Anisotropic chiral Rabi model with a Kerr term: lowest level of a sector

A doublet (σz = ±1, σ₊ = σ₋† = |↑⟩⟨↓|) couples to untruncated oscillators a and b. In units of a's quantum,
H = a†a + b†b + 0.1σz + 0.05a†²a² + 0.2(aσ₊ + a†σ₋) + 0.8(b†σ₊ + bσ₋).
Enclose the lowest energy E among the states that H connects to |0,0,↑⟩ (no quanta in a, none in b).

Bounds are rounded outwards (lower ones down, upper ones up). Gaps, misses and percentage errors come from the printed numbers.

bσ₋ annihilates |0,0,↑⟩, and a†σ₋ and b†σ₊ alternately generate |0,0,↑⟩, |1,0,↓⟩, |1,1,↑⟩, |2,1,↓⟩, |2,2,↑⟩, …. In this chain d(n) = ⟨n|H|n⟩ and β(n) = ⟨n−1|H|n⟩², counting sites from 0.
|j,j,↑⟩: d(2j) = j + j + 0.1 + 0.05j(j−1) = 0.05j² + 1.95j + 0.1, β(2j) = 0.64j.
|j+1,j,↓⟩: d(2j+1) = (j+1) + j − 0.1 + 0.05j(j+1) = 0.05j² + 2.05j + 0.9, β(2j+1) = 0.04(j+1).
Thus d = 0.1, 0.9, 2.1, 3, 4.2, 5.2, 6.4, 7.5, … and β = 0, 0.04, 0.64, 0.08, 1.28, 0.12, 1.92, 0.16, ….

For any weight q > 0, a link can lower the energy by at most qψ(n)² + (β/q)ψ(n−1)², by a completed square. So H ≥ diag R, with R(n) = d(n) − q(n) − β(n+1)/q(n+1) and q(0) = 0. The weights q(2j) = 2j and q(2j+1) = 0.5(j+1) give
R(2j) = 0.05j² + 1.95j + 0.1 − 2j − 0.08 = 0.05j² − 0.05j + 0.02,
R(2j+1) = 0.05j² + 2.05j + 0.9 − 0.5(j+1) − 0.32 = 0.05j² + 1.55j + 0.08.
So R = 0.02, 0.08, 0.02, 1.68, 0.12, … and E ≥ R(0) = 0.02.

Now keep sites 0 to 3 exact. For the tail, q(2j) = 2j and q(2j+1) = 1.25(j+1) give
R(2j) = 0.05j² + 1.95j + 0.1 − 2j − 0.032 = 0.05j² − 0.05j + 0.068,
R(2j+1) = 0.05j² + 2.05j + 0.9 − 1.25(j+1) − 0.32 = 0.05j² + 0.8j − 0.67.
Beyond site 3, R(n) ≥ R(4) = 0.168 ≥ x = 0.0282, so there the pivots of H − x, eliminated inwards by p(n) = d(n) − x − β(n+1)/p(n+1), are at least q(n). From q(4) = 4, rounding down:
p(3): 2.9718 − 1.28/4 → 2.6518
p(2): 2.0718 − 0.08/2.6518 → 2.0416
p(1): 0.8718 − 0.64/2.0416 → 0.5583
p(0): 0.0718 − 0.04/0.5583 → 0.0001
All are positive, so E ≥ 0.0282. The state ψ = (100, −36, 14, −1) has Σψ² = 11493 and Σdψ² = 1000 + 1166.4 + 411.6 + 3 = 2581, and the links subtract 2(3600√0.04 + 504√0.64 + 14√0.08) ≥ 2254.3, so ⟨H⟩ ≤ (2581 − 2254.3)/11493 ≤ 0.0285.

The coupling lowers the level by S = d(0) − E ≈ 0.0717. Each row is a separate certificate, whose pivots keep more digits than the worked ones.
last site kept | lower (pivots) | upper (chain cut there) | gap/S | time
1 | 0.027 | 0.053 | 0.36 | 3 ms
2 | 0.02830 | 0.02885 | 0.0077 | 3 ms
3 | 0.028336 | 0.028393 | 7.9e-4 | 4 ms
4 | 0.02833897 | 0.02833944 | 6.6e-6 | 3 ms
5 | 0.028339081 | 0.028339104 | 3.2e-7 | 3 ms

The bound 0.02 misses by 12% of S, of which 84% is ⟨R⟩ − R(0) and 16% the dropped squares. Uncertified, ⟨a†a⟩ ≈ 0.129, ⟨b†b⟩ ≈ 0.0174 and ⟨σz⟩ ≈ 0.776.

Second-order perturbation theory about site 0 gives 0.1 − 0.04/0.8 ≈ 0.05000, which is too high by 30% of S. Fourth order adds (0.04/0.8²)(0.04/0.8 − 0.64/2) ≈ −0.01688, and the sum, 0.03312, is too high by 6.7% of S.

With the couplings scaled by λ, new round weights, and the miss and S taken from each row's upper bound:
λ | bound from the least R | E | its miss/S
0.25 | 0.096000 | [0.096807, 0.096808] | 25%
0.5 | 0.08400 | [0.08637, 0.08638] | 17%
1.5 | −0.2000 | [−0.1399, −0.1398] | 25%
2 | −0.630 | [−0.452, −0.451] | 32%
3 | −1.900 | [−1.270, −1.269] | 46%